Is the CCSD density matrix that of any state? H₂NSi⁻ with N–H at 2 Å, (8e, 8o)

The model geometry is planar C2v, with these bond lengths in Å: Si–N 1.77; each N–H 1.02. Angle: H1–N–H2 109°. From there N–H1 and N–H2 are set to 2 Å, the pieces moving rigidly. H is the Coulomb Hamiltonian of 8 electrons in the 8 natural orbitals of a ¹A₁ CASSCF/cc-pVDZ solution, with 8 inner orbitals (5 a₁, 2 b₁, 1 b₂) kept full. This finite model is defined by its integrals in double precision, and its lower bounds say nothing about the continuum.

Orbitals (C2v labels; main atomic weights):
1 (a₁): mainly s; N 2s 80%, Si 3p 12%
2 (a₁): σ(Si–N); N 2p 65%, Si 3p 25%
3 (b₂): σ(N–H); N 2p 52%, Si 3p 39%
4 (b₂): nonbonding; H 1s 88%, Si 3p 9%
5 (a₁): σ*(N–H); H 1s 87%
6 (b₂): mixed; Si 3p 50%, N 2p 47%
7 (a₁): σ*(Si–N); Si 3p 48%, N 2p 25%
8 (b₁): π*(Si–N); Si 3p 40%, N 2p 27%, non-valence 33%

The determinant Φ with occupations |22220000⟩ lies at −344.0758 hartree. E is H's lowest singlet eigenvalue, in millihartree (mEh) from there, and −E will be called the correlation energy. Which positivity conditions do the CCSD moments break, and does that take the CCSD energy below E?

Energy bounds are rounded outwards (lower ones down, upper ones up), and the Hartree–Fock, MP2, CCSD and CCSD(T) energies towards E. The bounds' gaps, and the percentages that follow, come from the printed numbers.

⟨H⟩ is linear in the one- and two-electron density matrices (the moments), so its minimum under conditions that every state obeys is a lower bound, here certified in interval arithmetic. The minimizing moments are called the optimum. With annihilators a, occupations n = a†a and their total N, ⟨B†B⟩ ≥ 0 for any linear combination B of monomials aa (D), a†a† (Q) or a†a (G). For aaa (T1) or a†aa (T2), the three-electron terms cancel in ⟨B†B + BB†⟩ ≥ 0. The moments are spin-invariant, and obey the sum rules ⟨X(N − 8)⟩ = ⟨XS_z⟩ = 0 for X = 1 or a†a.

Full CI (508 ¹A₁ functions) gives a state Ψ with the leading weights |22220000⟩ 0.480, |22202000⟩ 0.428, |22020200⟩ 0.021, |22002200⟩ 0.019, |22110200⟩ 0.0075, |21102110⟩ 0.0075. Ψ proves E ≤ −273.074 and is numerically exact, so a lower bound's gap to that is its own slack. MP2, CCSD (iterated from the CISD amplitudes) and CCSD(T) are floating-point values for the same H, on the restricted Hartree–Fock solution that Φ relaxes to. Its HOMO–LUMO gap is 0.17 hartree. In mEh from Φ, it lies at −27.239, MP2 at −174.634, CCSD at −261.076 and CCSD(T) at −287.797.

The CCSD moments are symmetrized matrix elements between its left (Λ) and right states. They obey the sum rules and give its energy, but since the two states differ, squares need not be positive. Like the optima, they are uncertified. In this selection, n with no arrow counts both spins, and S is an orbital's spin.
rounded mean of | Ψ | CCSD | DQG+T1+T2 | DQG
n₁ | 1.989 | 1.992 | 1.988 | 1.980
n₂ | 1.958 | 1.967 | 1.955 | 1.942
n₃ | 1.885 | 1.895 | 1.882 | 1.860
n₄ | 1.055 | 1.100 | 1.054 | 1.072
n₅ | 0.940 | 0.893 | 0.941 | 0.926
n₆ | 0.131 | 0.113 | 0.136 | 0.166
n₇ | 0.037 | 0.035 | 0.039 | 0.044
n₈ | 0.006 | 0.004 | 0.006 | 0.010
a†₅↑a†₅↓a₄↓a₄↑ | −0.487 | −0.489 | −0.484 | −0.477
a†₆↑a†₆↓a₃↓a₃↑ | −0.195 | −0.191 | −0.195 | −0.199
a†₇↑a†₇↓a₂↓a₂↑ | −0.083 | −0.077 | −0.085 | −0.099
S₃·S₆ | −0.013 | −0.008 | −0.012 | −0.016
S₂·S₇ | −0.011 | −0.011 | −0.011 | −0.012

An eigenvalue is the least value of a condition's mean square over B with coefficients of norm 1. For the CCSD moments:
condition | eigenvalue | its operator B
D | −0.0020 | 0.52 a₅↓a₄↑ − 0.52 a₅↑a₄↓ − 0.47 a₆↓a₅↑ + 0.47 a₆↑a₅↓ + …
Q | −0.0058 | 0.52 a†₃↑a†₃↓ + 0.48 a†₃↑a†₄↓ − 0.48 a†₃↓a†₄↑ + 0.27 a†₅↑a†₅↓ + 0.23 a†₄↑a†₄↓ + …
G | −0.017 | 0.43 a†₃↑a₆↑ + 0.43 a†₃↓a₆↓ + 0.35 a†₂↑a₅↑ + 0.35 a†₂↓a₅↓ + 0.25 a†₄↑a₆↑ + …
T1 | −0.012 | 0.41 a₆↑a₅↓a₅↑ + 0.38 a₅↓a₅↑a₄↑ + 0.37 a₆↑a₅↓a₂↑ + 0.36 a₆↑a₄↓a₄↑ − 0.34 a₆↑a₅↑a₂↓ + …
T2 | −0.032 | 0.50 a†₄↓a₅↓a₅↑ − 0.38 n₅↑a₄↑ − 0.38 n₅↓a₄↑ + 0.31 n₄↓a₄↑ − 0.20 a†₂↑a₅↑a₄↑ + …

CCSD violates D, for example on orbitals 4 [nonbonding], 5 [σ*(N–H)] and 6 [mixed]. Take B₁ = a₆↓a₅↑, B₂ = a₅↓a₄↑ and B₃ = a₅↑a₄↓.
rounded mean of | Ψ | CCSD
B₁†B₁ = n₅↑n₆↓ | 0.0290 | 0.0025
B₂†B₂ = n₄↑n₅↓ | 0.0043 | 0.0017
B₃†B₃ = n₄↓n₅↑ | 0.0043 | 0.0017
B₁†B₂ = a†₅↑a†₆↓a₅↓a₄↑ | 0.0000 | 0.0010
B₁†B₃ = −n₅↑a†₆↓a₄↓ | 0.0035 | −0.0023
B₂†B₃ = a†₄↑a†₅↓a₅↑a₄↓ | 0.0009 | 0.0009
For B = B₁ − B₂ + B₃, the last column gives ⟨B†B⟩ = 0.0025 + 0.0017 + 0.0017 − 2×0.0010 − 2×0.0023 − 2×0.0009 = −0.0025, against 0.0428 in Ψ.

CCSD violates Q, for example on orbitals 3 [σ(N–H)], 4 [nonbonding] and 6 [mixed]. Take B₁ = a†₆↑a†₆↓, B₂ = a†₃↑a†₃↓ and B₃ = a†₃↑a†₄↓.
rounded mean of | Ψ | CCSD
B₁†B₁ = (1−n₆↑)(1−n₆↓) = 1 − n₆↑ − n₆↓ + n₆↑n₆↓ | 0.9213 | 0.9345
B₂†B₂ = (1−n₃↑)(1−n₃↓) = 1 − n₃↑ − n₃↓ + n₃↑n₃↓ | 0.0432 | 0.0392
B₃†B₃ = (1−n₃↑)(1−n₄↓) = 1 − n₃↑ − n₄↓ + n₃↑n₄↓ | 0.0297 | 0.0070
B₁†B₂ = a₆↓a₆↑a†₃↑a†₃↓ = a†₃↑a†₃↓a₆↓a₆↑ | −0.1951 | −0.1913
B₁†B₃ = a₆↓a₆↑a†₃↑a†₄↓ = a†₃↑a†₄↓a₆↓a₆↑ | 0.0458 | 0.0429
B₂†B₃ = −(1 − n₃↑)a†₄↓a₃↓ | −0.0100 | −0.0129
For B = B₁ + 5B₂ + 3B₃, the last column gives ⟨B†B⟩ = 0.9345 + 25×0.0392 + 9×0.0070 − 10×0.1913 + 6×0.0429 − 30×0.0129 = −0.0651, against 0.2924 in Ψ.

CCSD violates G, for example on orbitals 3 [σ(N–H)], 4 [nonbonding] and 5 [σ*(N–H)]. Take B₁ = a†₅↑a₄↓, B₂ = a†₄↑a₅↓ and B₃ = a†₃↑a₅↓.
rounded mean of | Ψ | CCSD
B₁†B₁ = n₄↓(1−n₅↑) = n₄↓ − n₄↓n₅↑ | 0.5232 | 0.5483
B₂†B₂ = (1−n₄↑)n₅↓ = n₅↓ − n₄↑n₅↓ | 0.4658 | 0.4446
B₃†B₃ = (1−n₃↑)n₅↓ = n₅↓ − n₃↑n₅↓ | 0.0270 | 0.0027
B₁†B₂ = a†₄↓a₅↑a†₄↑a₅↓ = −a†₄↑a†₄↓a₅↓a₅↑ | 0.4868 | 0.4887
B₁†B₃ = a†₄↓a₅↑a†₃↑a₅↓ = −a†₃↑a†₄↓a₅↓a₅↑ | 0.0228 | 0.0337
B₂†B₃ = −n₅↓a†₃↑a₄↑ | 0.0119 | 0.0247
For B = B₁ − B₂ − 2B₃, the last column gives ⟨B†B⟩ = 0.5483 + 0.4446 + 4×0.0027 − 2×0.4887 − 4×0.0337 + 4×0.0247 = −0.0097, against 0.0798 in Ψ.

CCSD violates T1, for example on orbitals 3 [σ(N–H)], 4 [nonbonding], 5 [σ*(N–H)] and 6 [mixed]. Take B₁ = a₆↑a₅↓a₅↑, B₂ = a₅↓a₅↑a₃↑, B₃ = a₆↑a₄↓a₄↑ and B₄ = a₅↓a₅↑a₄↑, with {B₂†, B₃} = 0 (braces are anticommutators).
rounded mean of | Ψ | CCSD
{B₁†, B₁} = n₅↑n₅↓n₆↑ + (1−n₅↑)(1−n₅↓)(1−n₆↑) = 1 − n₅↑ − n₅↓ − n₆↑ + n₅↑n₅↓ + n₅↑n₆↑ + n₅↓n₆↑ | 0.5151 | 0.4988
{B₂†, B₂} = n₃↑n₅↑n₅↓ + (1−n₃↑)(1−n₅↑)(1−n₅↓) | 0.4684 | 0.4902
{B₃†, B₃} = n₄↑n₄↓n₆↑ + (1−n₄↑)(1−n₄↓)(1−n₆↑) | 0.4662 | 0.4870
{B₄†, B₄} = n₄↑n₅↑n₅↓ + (1−n₄↑)(1−n₅↑)(1−n₅↓) | 0.0066 | 0.0058
{B₁†, B₂} = [n₅↑n₅↓ − (1−n₅↑)(1−n₅↓)]a†₆↑a₃↑ = −(1 − n₅↑ − n₅↓)a†₆↑a₃↑ | 0.0154 | −0.0331
{B₁†, B₃} = [n₆↑ + (1−n₆↑)]a†₅↑a†₅↓a₄↓a₄↑ = a†₅↑a†₅↓a₄↓a₄↑ | −0.4868 | −0.4887
{B₁†, B₄} = [n₅↑n₅↓ − (1−n₅↑)(1−n₅↓)]a†₆↑a₄↑ = −(1 − n₅↑ − n₅↓)a†₆↑a₄↑ | −0.0071 | −0.0125
{B₂†, B₄} = [n₅↑n₅↓ − (1−n₅↑)(1−n₅↓)]a†₃↑a₄↑ = −(1 − n₅↑ − n₅↓)a†₃↑a₄↑ | −0.0233 | −0.0407
{B₃†, B₄} = [n₄↑ + (1−n₄↑)]a†₄↓a†₆↑a₅↓a₅↑ = a†₄↓a†₆↑a₅↓a₅↑ | 0.0087 | 0.0064
For B = 4B₁ + B₂ + 4B₃ + 6B₄, the last column gives ⟨B†B + BB†⟩ = 16×0.4988 + 0.4902 + 16×0.4870 + 36×0.0058 − 8×0.0331 − 32×0.4887 − 48×0.0125 − 12×0.0407 + 48×0.0064 = −0.2126, against 0.7496 in Ψ.

CCSD violates T2, for example on orbitals 4 [nonbonding], 5 [σ*(N–H)] and 6 [mixed]. Take B₁ = a†₅↓a₄↓a₄↑, B₂ = n₄↓a₅↑, B₃ = n₅↓a₅↑ and B₄ = n₆↑a₅↑, with {B₁†, B₄} = 0.
rounded mean of | Ψ | CCSD
{B₁†, B₁} = n₄↑n₄↓(1−n₅↓) + (1−n₄↑)(1−n₄↓)n₅↓ = n₅↓ + n₄↑n₄↓ − n₄↑n₅↓ − n₄↓n₅↓ | 0.9801 | 0.9841
{B₂†, B₂} = n₄↓n₅↑ + n₄↓(1−n₅↑) | 0.5275 | 0.5500
{B₃†, B₃} = n₅↑n₅↓ + (1−n₅↑)n₅↓ | 0.4701 | 0.4464
{B₄†, B₄} = n₅↑n₆↑ + (1−n₅↑)n₆↑ | 0.0654 | 0.0565
{B₁†, B₂} = −a†₄↓a₅↑a₄↓a†₄↑a†₄↓a₅↓ = −a†₄↑a†₄↓a₅↓a₅↑ | 0.4868 | 0.4887
{B₁†, B₃} = a†₄↑a†₄↓a₅↓a†₅↓a₅↓a₅↑ = a†₄↑a†₄↓a₅↓a₅↑ | −0.4868 | −0.4887
{B₂†, B₃} = n₄↓n₅↑n₅↓ + n₄↓(1−n₅↑)n₅↓ = n₄↓n₅↓ | 0.0052 | 0.0026
{B₂†, B₄} = n₄↓n₅↑n₆↑ + n₄↓(1−n₅↑)n₆↑ = n₄↓n₆↑ | 0.0346 | 0.0514
{B₃†, B₄} = n₅↑n₅↓n₆↑ + (1−n₅↑)n₅↓n₆↑ = n₅↓n₆↑ | 0.0290 | 0.0025
For B = B₁ − B₂ + B₃ + B₄, the last column gives ⟨B†B + BB†⟩ = 0.9841 + 0.5500 + 0.4464 + 0.0565 − 2×0.4887 − 2×0.4887 − 2×0.0026 − 2×0.0514 + 2×0.0025 = −0.0208, against 0.0743 in Ψ.

The lower bounds L are:
conditions | L | gap over −E | seconds
DQ | −929.907 | 241% | 0.1
DQG | −289.991 | 6.2% | 0.2
DQG+T1 | −280.993 | 2.9% | 0.5
DQG+T1+T2 | −274.385 | 0.48% | 3.1
Each comes with an identity ⟨H⟩ − L = a sum of squares, which holds for any moments that obey the sum rules. Split by condition, the certificates found give, in mEh:
certificate | moments | D | Q | G | T1 | T2 | rounding | ⟨H⟩ − L
DQ | Ψ | 223.964 | 432.868 | – | – | – | 0.001 | 656.833
DQ | CCSD | 230.444 | 438.386 | – | – | – | 0.001 | 668.831
DQG | Ψ | 1.662 | 3.853 | 11.401 | – | – | 0.001 | 16.917
DQG | CCSD | 2.919 | 4.753 | 21.242 | – | – | 0.001 | 28.915
DQG+T1 | Ψ | 0.264 | 0.877 | 3.358 | 3.419 | – | 0.001 | 7.919
DQG+T1 | CCSD | 1.115 | 1.718 | 11.435 | 5.648 | – | 0.001 | 19.917
DQG+T1+T2 | Ψ | 0.000 | 0.049 | 0.265 | 0.127 | 0.870 | 0.000 | 1.311
DQG+T1+T2 | CCSD | 0.000 | 0.908 | 2.547 | 0.665 | 9.189 | 0.000 | 13.309

CCSD is at least 11.998 mEh above E (about 4.4% of −E), although no state has its moments. DQG+T1 already shows that CCSD(T) is below E, and DQG+T1+T2 puts it at least 13.412 mEh below (about 4.9% of −E). MP2 is at least 98.440 mEh above E (about 36% of −E).